Is there a gap in a qubit chain with the move 1011 ↔ 1101?

Each site of an infinite chain has the states |0⟩, |1⟩, and H = Σhᵢ, where hᵢ acts on 4 consecutive sites as P₁ + P₂, with orthogonal projectors on
P₁: 3|1011⟩ − |1101⟩
P₂: the span of |0100⟩, |0111⟩
Bound Δ, the infimum of the positive spectrum over all finite defects and domain walls between zero-energy states.

All bounds are rounded outwards (lower ones down, upper ones up). The percentage width comes from the printed bounds, as does the percentage after “at least”, which is rounded down.

The moves conserve the count N(1). Up to period 3, the repeating patterns on which no term acts are 0, 1 and 01.

Upper bounds. H maps a finite defect in such patterns only to other shapes and positions of it, and any positive level among these is at least Δ (z is the Bloch phase per step, tried at ±1). A search of hundreds of defects for low levels gave these examples:
- …111 0 111… only hops, in steps of 1. On it 10H = 20 − 3z − 3z⁻¹. At z = 1 this is 7/5.
- …000 111… cannot move. On it H = 1.
- …0101 1010… only hops, in steps of 2. On it 10H = 10 − 3z − 3z⁻¹. At z = 1 this is 2/5.
- …111 0101… reaches more than 1000 shapes. Keeping 3, 10, 40, 200, 1000 of them, always adding the narrowest neighbour (widths up to 3, 6, 9, 12, 16), and minimizing ⟨H²⟩/⟨H⟩, which ignores zero modes, gives Δ ≤ 0.477, 0.0445, 0.00696, 0.005345, 0.005280.

On 5 sites, h₁+h₂ splits the strings on which it acts into connected classes:
00100 (and 6 more with this spectrum): 1
01011 01101 (and 1 more with this spectrum): [[9,−3], [−3,1]]/10, eigenvalues 0, 1
10111 11011 11101: [[19,−3,0], [−3,10,−3], [0,−3,1]]/10, characteristic polynomial (x − 1)(100x² − 200x + 1), eigenvalues (10 − 3√11)/10, 1, (10 + 3√11)/10

On 7 sites, h₁+h₂+h₃+h₄ has these lowest classes:
0000100 (and 39 more with this spectrum): 1
0001011 0001101 (and 2 more with this spectrum): [[9,−3], [−3,1]]/10, eigenvalues 0, 1
0010111 0011011 0011101 (and 2 more with this spectrum): [[19,−3,0], [−3,10,−3], [0,−3,11]]/10, eigenvalues 7/10, 13/10, 2
0101011 0101101 0110101 (and 1 more with this spectrum): [[9,−3,0], [−3,10,−3], [0,−3,1]]/10, eigenvalues 0, 7/10, 13/10
0101100 0110100 (and 2 more with this spectrum): [[9,−3], [−3,11]]/10, characteristic polynomial 10x² − 20x + 9, eigenvalues (10 − √10)/10, (10 + √10)/10
1010111 1011011 1011101 1101011 1101101 1110101: [[19,−3,0,0,0,0], [−3,19,−3,−3,0,0], [0,−3,20,0,−3,0], [0,−3,0,10,−3,0], [0,0,−3,−3,11,−3], [0,0,0,0,−3,1]]/10, eigenvalues 0.00512, 0.700, 1.30, 1.57, …
1011110 1101110 1110110 1111010: [[19,−3,0,0], [−3,20,−3,0], [0,−3,10,−3], [0,0,−3,1]]/10, characteristic polynomial (x − 1)(50x³ − 200x² + 196x − 1), eigenvalues 0.00513, 1, 1.70, 2.30
1011111 1101111 1110111 1111011 1111101: [[19,−3,0,0,0], [−3,20,−3,0,0], [0,−3,20,−3,0], [0,0,−3,10,−3], [0,0,0,−3,1]]/10, eigenvalues 0.00513, 1, 1.57, 2.00, …

Lower bounds. Let εₘ be the least nonzero level of m consecutive terms with open ends. Terms more than 3 apart commute, so their products are ≥ 0, and ‖h‖ ≤ 1. Squaring the block and adding its translates, as Knabe did, then gives Δ ≥ (mεₘ − 3²)/(m − 3), which no length below makes positive. More flexibly, a semidefinite program makes Σᵢⱼhᵢhⱼ/(m − |i − j|) − γΣhᵢ/m + Y⊗1 − 1⊗Y ≥ 0 on the block, where Y acts on the excited states of m − 1 terms, within each class of strings that they connect. Over all translates Y cancels and only distant products are missing, so H² ≥ γH and Δ ≥ γ.
m | largest matrix | εₘ ≥ | in the class of | unknowns in Y | γ | seconds
4 | 6 | 0.00511 | 1010111 | 48 | fails (≈ −0.011) | 0.05
5 | 10 | 0.00511 | 10101110 | 134 | fails (≈ −0.0070) | 0.07
6 | 15 | 0.00511 | 101010111 | 352 | 0.00472 | 0.9
7 | 21 | 0.00511 | 1010101110 | 895 | 0.00489 | 2
8 | 35 | 0.00511 | 10101010111 | 2245 | 0.00516 | 8
9 | 56 | 0.00511 | 101010101110 | 5603 | 0.005265 | 31

What mattered at m = 7. Each version of that inequality is limited by a worst block state (uncertified), whose products at distance 0, 1, … add up to about the best γ, in units of its energy. With Y = 0 it has 48, 51, <1, 1, ≈0, ≈0, ≈0% of its energy on successive terms, whereas Y forces equal shares.
version | % of its energy in the leading parts of h | products by distance | γ
Y = 0 | P₁: 53, P₂: 47 | 1.000, −1.125, −0.067, 0.032, ≈0, 0.001, ≈0 | none
no products beyond distance 3 | P₁: 56, P₂: 44 | 1.0000, −1.0134, −0.0045, 0.0209 | 0.00293
full | P₁: 56, P₂: 44 | 1.0000, −1.0152, −0.0010, 0.0199, 0.0009, 0.0003, ≈0 | 0.00489

So 0.005265 ≤ Δ ≤ 0.005280, a width of 0.28% of the upper bound. The level ε₉ ≤ 0.00512, with 47, 51, <1, 2, ≈0, ≈0, ≈0, ≈0, ≈0% of its energy on successive terms, lies at least 2.7% below Δ: the ends put it inside the bulk gap.